Delsarte–Yudin bounds for 41 particles on a circle with the dome-shaped repulsion max(0, 1 − (r/1.4)²)²

N = 41 classical particles lie on the unit circle in ℝ², and r is the chord between two. The energy E sums max(0, 1 − (r/1.4)²)² over all 820 pairs, and E₀ is its minimum. Particles may coincide.

Bounds are rounded outwards (lower ones down, upper ones up). Gaps and the slack on the trial come from the printed bounds.

Write max(0, 1 − (r/1.4)²)² as f(t), with t = x·y = 1 − r²/2. For a pair at the angle θ put P_k(t) = cos kθ. By the addition theorem, each structure factor S_k = 1 + (2/41) Σ_pairs P_k(t) is a sum of squares. For h = Σ c_k P_k,
E = 840.5 c₀ − 20.5 h(1) + Σ_pairs (f − h) + 20.5 Σ_(k≥1) c_k S_k,
so E₀ ≥ 840.5 c₀ − 20.5 h(1) if h ≤ f and c₁, c₂, … ≥ 0. Numerically f = 0.247 + 0.421 P₁ + 0.251 P₂ + 0.0883 P₃ + 0.00177 P₄ − 0.0126 P₅ − 0.000756 P₆ + 0.00417 P₇ + … The negative P₅ term rules out h = f.

Linear programs find h, and interval arithmetic proves h ≤ f. The dual optimum (uncertified) gives a particle w partners at each contact point t, and its first negative S_k shows the least degree worth trying next. Up to degree 1 nothing beats h = 0 noticeably.
degree | t (w) with w ≥ 0.01 | f(t) | lower bound | next S_k ≤ −0.002 (k ≤ 41) | seconds
2 | −1 (13.5), 0.474 (26.5) | 0, 0.215 | 116.5 | S₃ = −39 | 0.04
3 | −0.823 (15.9), 0.274 (16.6), 1 (7.5) | 0, 0.067, 1 | 176.721 | S₆ = −4.0 | 0.04
6 | −0.809 (16.4), 0.309 (16.4), 1 (7.2) | 0, 0.087, 1 | 176.841 | – | 0.04

The best of 300 descents puts the particles on 5 sites, to within r = 0.02: 1 site holding 9 and 4 sites holding 8. Pairs of sites lie at t = −0.836 (×1), −0.814 (×2), −0.790 (×2), 0.287 (×2), 0.324 (×3). Its S_k start 0.0079, 0.016, 0.043, 0.18, 41, 0.063, 0.0052. Its verified energy gives 176.841 ≤ E₀ ≤ 177.117. Random positions average 202.75, so the correlation energy (the amount that the upper bound saves) is 25.63. Relative to the correlation energy, the gap is 237% at degree 2, 1.5% at 3 and 1.1% at 6.

A short certificate is exactly
h = 0.234788 + 0.41854 P₁ + 0.26006 P₂ + 0.08365 P₃ + 0.00008 P₄ + 0.00288 P₆,
with h ≤ f proved on 12 subintervals. It has h(1) = 0.999998 against f(1) = 1, so E₀ ≥ 176.839. Its slack on the trial is 0.278. From unrounded values, the S_k supply 83.7% of that, including S₁ (24.5%), S₂ (30.9%) and S₃ (26.9%). The table shares out the rest, assigning the trial's pairs to the nearest local minimum of f − h.
t | P₁, P₂, P₃, P₄, P₆ | f | h | pairs | share of slack
−0.809 | −0.809, 0.309, 0.309, −0.809, −0.809 | 0 | −4×10⁻⁷ | 336 | 6.4%
0.309 | 0.309, −0.809, −0.809, 0.309, 0.309 | 0.086965 | 0.086961 | 336 | 9.8%
1 | 1, 1, 1, 1, 1 | 1.000000 | 0.999998 | 148 | 0.1%

The same h gives E₀ ≥ 0.117394N² − 0.499999N for every N.
N | lower | trial's sites × occupancy | upper
39 | 159.056 | 4×8 + 1×7 | 159.315
40 | 167.83044 | 5×8 | 167.83202
41 | 176.839 | 1×9 + 4×8 | 177.117
42 | 186.083 | 2×9 + 3×8 | 186.440
43 | 195.561 | 3×9 + 2×8 | 195.904

Must particles come close? If all pairs have r ≥ r₀, h ≤ f is only needed there, and degree 41 gives E ≥ 176.880 for r₀ = 0.02 and E ≥ 177.357 for r₀ = 0.05. The last exceeds the upper bound, so every ground state has a pair with r < 0.05.